Building the Kantorovich potential of three electrons on 9 sites of a simple cubic lattice

A finite lattice model has three electrons, at most one per site. The sites are A (0,2,0), B (1,2,0), C (1,0,1), D (1,1,1), E (3,1,1), F (0,2,1), G (1,2,1), H (2,2,1), J (0,3,1). The Coulomb pair energy 60/r is rounded to w = 60, 42, 35, 30, 27, 24, 19, 18, 17 at squared distances r² = 1, 2, 3, 4, 5, 6, 10, 11, 13. The mean occupations are ρ = A 0.4, B 0.2, C 0.4, D 0.4, E 0.2, F 0.6, G 0.2, H 0.2, J 0.4. A plan is a mixture of configurations (lists of occupied sites) with these means, and V is the least mean repulsion of any plan. No quantum state with these occupations has less.

The pair energies are
   B  C  D  E  F  G  H  J
A 60 24 35 18 60 42 27 42
B    27 42 24 42 60 42 35
C       60 27 27 30 27 19
D          30 42 60 42 27
E             19 27 42 17
F                60 30 60
G                   60 42
H                      27

Given any potential u on the sites, call a configuration's repulsion minus its sum of u its net energy. If c is the lowest of the 84 net energies, averaging gives V ≥ c + Σ u_i ρ_i. Start from u = 0. The lowest configuration is CEJ, so V ≥ c = 27 + 19 + 17 = 63.

If every lowest configuration has at most k electrons in a set S, but ρ(S) > k, raising u on S by δ gains δ(ρ(S) − k), until a fuller configuration ties. Each step scans many sets for an S with a large gain. It lists the configurations that are lowest, then one that ties with them soonest and its present net energy.
1. S = BDFGH has ρ = 1.6 but gets none from CEJ. CEF has 1 there, at 73, so δ = 10. Now u = (0, 10, 0, 10, 0, 10, 10, 10, 0), c = 63, V ≥ 79.
2. S = AFGJ has ρ = 1.6 but gets 1 from CEF, CEJ, CHJ. EGJ has 2 there, at 86 − 10 = 76, so δ = 13. Now u = (13, 10, 0, 10, 0, 23, 23, 10, 13), c = 50, V ≥ 86.8.
3. S = ABDFGHJ has ρ = 2.4 but gets at most 2 from CEF, CEJ, CHJ, EGJ. AHJ has 3 there, at 96 − 13 − 10 − 13 = 60, so δ = 10. Now u = (23, 20, 0, 20, 0, 33, 33, 20, 23), c = 30, V ≥ 90.8.
4. S = ADF has ρ = 1.4 but gets at most 1 from AHJ, CHJ, EGJ. ADJ has 2 there, at 104 − 23 − 20 − 23 = 38, so δ = 8. Now u = (31, 20, 0, 28, 0, 41, 33, 20, 23), c = 22, V ≥ 94.
5. S = BCDFGJ has ρ = 2.2 but gets at most 2 from ADJ, AHJ, DEF. BDJ has 3 there, at 104 − 20 − 28 − 23 = 33, so δ = 11. Now u = (31, 31, 11, 39, 0, 52, 44, 20, 34), c = 0, V ≥ 96.2.
6. S = AFG has ρ = 1.2 but gets at most 1 from ADJ, BDJ, DEF. ACG has 2 there, at 96 − 31 − 11 − 44 = 10, so δ = 10. Now u = (41, 31, 11, 39, 0, 62, 54, 20, 34), c = −10, V ≥ 98.2.
7. S = B has ρ = 0.2 but gets none from ACG, ADJ, CFG, DEF, EFG. BCF has 1 there, at 96 − 31 − 11 − 62 = −8, so δ = 2. Now u = (41, 33, 11, 39, 0, 62, 54, 20, 34), c = −10, V ≥ 98.6.
8. S = H has ρ = 0.2 but gets none from ACG, ADJ, BCF, BEF, CFG, DEF, EFG. CFH has 1 there, at 84 − 11 − 62 − 20 = −9, so δ = 1. Now u = (41, 33, 11, 39, 0, 62, 54, 21, 34), c = −10, V ≥ 98.8.

The lowest configurations can now be mixed into ρ, and such a plan attains the bound:
probability | configuration | repulsion | sum of u
0.4 | ADJ | 35 + 42 + 27 = 104 | 114
0.2 | BCF | 27 + 42 + 27 = 96 | 106
0.2 | CFH | 27 + 27 + 30 = 84 | 94
0.2 | EFG | 19 + 27 + 60 = 106 | 116
Hence V = 0.4·104 + 0.2·96 + 0.2·84 + 0.2·106 = 98.8, which is 52.24 below the mean field, Σ_{i<j} w_ij ρ_i ρ_j = 151.04. Relative to that 52.24, the gap was 69% initially, 23% after step 2, 9.2% after step 4, 1.1% after step 6 and 0.38% after step 7.

Since c doesn't depend on ρ, the same u is a tangent bound for every other density:
charge moved | tangent bound | exact | an optimal plan
0.2 from D to B | 98.8 − 0.2·6 = 97.6 | 98.6 | 0.2 ADJ + 0.2 AFH + 0.2 BCF + 0.2 BEF + 0.2 CGJ
0.4 from A to C | 98.8 − 0.4·30 = 86.8 | 93.6 | 0.2 BCF + 0.2 CDJ + 0.2 CFH + 0.2 CGJ + 0.2 DEF
0.4 from F to H | 98.8 − 0.4·41 = 82.4 | 89.8 | 0.2 ACH + 0.2 AEG + 0.2 BDJ + 0.2 CFH + 0.2 DHJ
0.6 from F to B | 98.8 − 0.6·29 = 81.4 | 100.4 | 0.4 BDJ + 0.2 ABE + 0.2 ACG + 0.2 BCH